23 particles with the Riesz repulsion 1/r² in a periodic 3D cell

23 identical classical particles lie in a periodic cell of volume 23, which is a cube. They and their images interact by v(r) = 1/r², in a uniform neutralizing background. Enclose e₀, the least value of the energy per particle e.

Bounds are rounded outwards (lower ones down, upper ones up). Gaps come from the printed bounds.

The edges are 2.844, 2.844, 2.844, and the wave exp(2πik·x) with indices (n₁ n₂ n₃) has k² = q/8.088, where q = n₁² + n₂² + n₃². Take Ewald's split v = s + w with s = ∫ exp(−τr²) dτ over τ > π, and let a hat denote the Fourier transform. Then e = b + ½ Σ s(r) + ½ Σ m ŵ(k). The first sum is over a particle's partners and images, averaged over particles, and the second over k ≠ 0, with m = |Σ exp(2πik·x)|²/529. The constant is b = [−ŝ(0) − w(0)]/2 = −4.7124. Both sums are nonnegative, so e₀ ≥ −4.713.

A Bravais lattice fits if its reciprocal basis has integer indices with determinant ±23. The best found are:
basis | q | first three r (partners) | ½ Σ s | ½ Σ m ŵ | e, at most
(2 −1 −2) (2 2 −1) (1 0 3) | 9, 9, 10 | 0.997 (2), 1.064 (2), 1.166 (2) | 0.104 | 0.091 | −4.517
(2 −1 −1) (1 0 3) (1 3 1) | 6, 10, 11 | 0.95 (2), 0.974 (2), 1.085 (2) | 0.151 | 0.148 | −4.413
(1 −1 −2) (2 −1 2) (1 3 −1) | 6, 9, 11 | 0.9 (2), 1.005 (2), 1.126 (2) | 0.165 | 0.155 | −4.392
(1 2 1) (2 −1 −2) (3 −1 2) | 6, 9, 14 | 0.874 (2), 1.071 (2), 1.085 (2) | 0.173 | 0.156 | −4.383
None of 304 numerical descents beats the first.

Following Delsarte and Yudin, move a function g(x) = Σ g_k cos(2πk·x)/23 from the first sum to the second. Both stay nonnegative if g lies below s summed over images and g_k ≥ −ŵ(k), and the bound rises by [g₀ − g(0)]/2. Linear programs find g, and Taylor bounds on boxes prove the inequality. Gaps are relative to the 0.195 between b and the upper bound. Unused waves have g_k = 0, so their ½ Σ m ŵ is dropped, which is listed for the best trial on the same scale. The relaxed (dual) optimum can give an unused wave an impossible m ≤ −0.002, and the first with k² < 5.5 is named.
q up to | waves | lower bound | gap | dropped | violated | seconds
2 | 18 | −4.705 | 96% | 47% | m(1 1 1) = −0.65 | 0.2
5 | 56 | −4.645 | 66% | 47% | m(2 1 1) = −0.12 | 0.3
9 | 122 | −4.610 | 48% | 22% | m(3 2 2) = −0.19 | 0.3
19 | 364 | −4.542 | 13% | under 0.1% | m(3 3 2) = −0.067 | 0.8
29 | 690 | −4.541 | 12% | under 0.1% | m(5 2 2) = −0.073 | 1.3
38 | 1020 | −4.540 | 12% | under 0.1% | m(4 4 3) = −0.051 | 2.0
So −4.540 ≤ e₀ ≤ −4.517.

Some waves of the best certificate, with m averaged over those related by symmetry (uncertified; 0 means zero within the solvers' tolerance):
indices | number | q | k | ŵ | ŵ + g_k | m, relaxed | m, trial
(1 0 0) | 6 | 1 | 0.352 | 3.38 | 3.51 | 0 | 0
(1 1 0) | 12 | 2 | 0.497 | 1.34 | 1.40 | 0 | 0
(1 1 1) | 8 | 3 | 0.609 | 0.654 | 0.658 | 0 | 0
(2 0 0) | 6 | 4 | 0.703 | 0.348 | 0.317 | 0 | 0
(2 1 0) | 24 | 5 | 0.786 | 0.195 | 0.157 | 0 | 0
(2 1 1) | 24 | 6 | 0.861 | 0.113 | 0.0708 | 0 | 0
(2 2 0) | 12 | 8 | 0.995 | 0.0400 | 0.0068 | 0 | 0
(2 2 1) | 24 | 9 | 1.055 | 0.0244 | 0 | 0.099 | 0.17
(3 0 0) | 6 | 9 | 1.055 | 0.0244 | 0 | 0.028 | 0
(3 1 0) | 24 | 10 | 1.112 | 0.0150 | 0 | 0.12 | 0.17
(3 1 1) | 24 | 11 | 1.166 | 0.00933 | 0 | 0.17 | 0.083
(2 2 2) | 8 | 12 | 1.218 | 0.00584 | 0 | 0.29 | 0
(3 2 0) | 24 | 13 | 1.268 | 0.00367 | 0 | 0.069 | 0
(3 2 1) | 48 | 14 | 1.316 | 0.00233 | 0 | 0.0014 | 0.042
(3 2 2) | 24 | 17 | 1.450 | 0.000604 | 0.0029 | 0 | 0.083
Over all waves, and from unrounded values, the trial's ½ Σ (ŵ + g_k) m is 15% of the gap, with 13% from (3 2 2), and its pairs' s − g is the rest.

The infinite fcc crystal has e = −4.537. That lies within the enclosure, so no frustration is proved.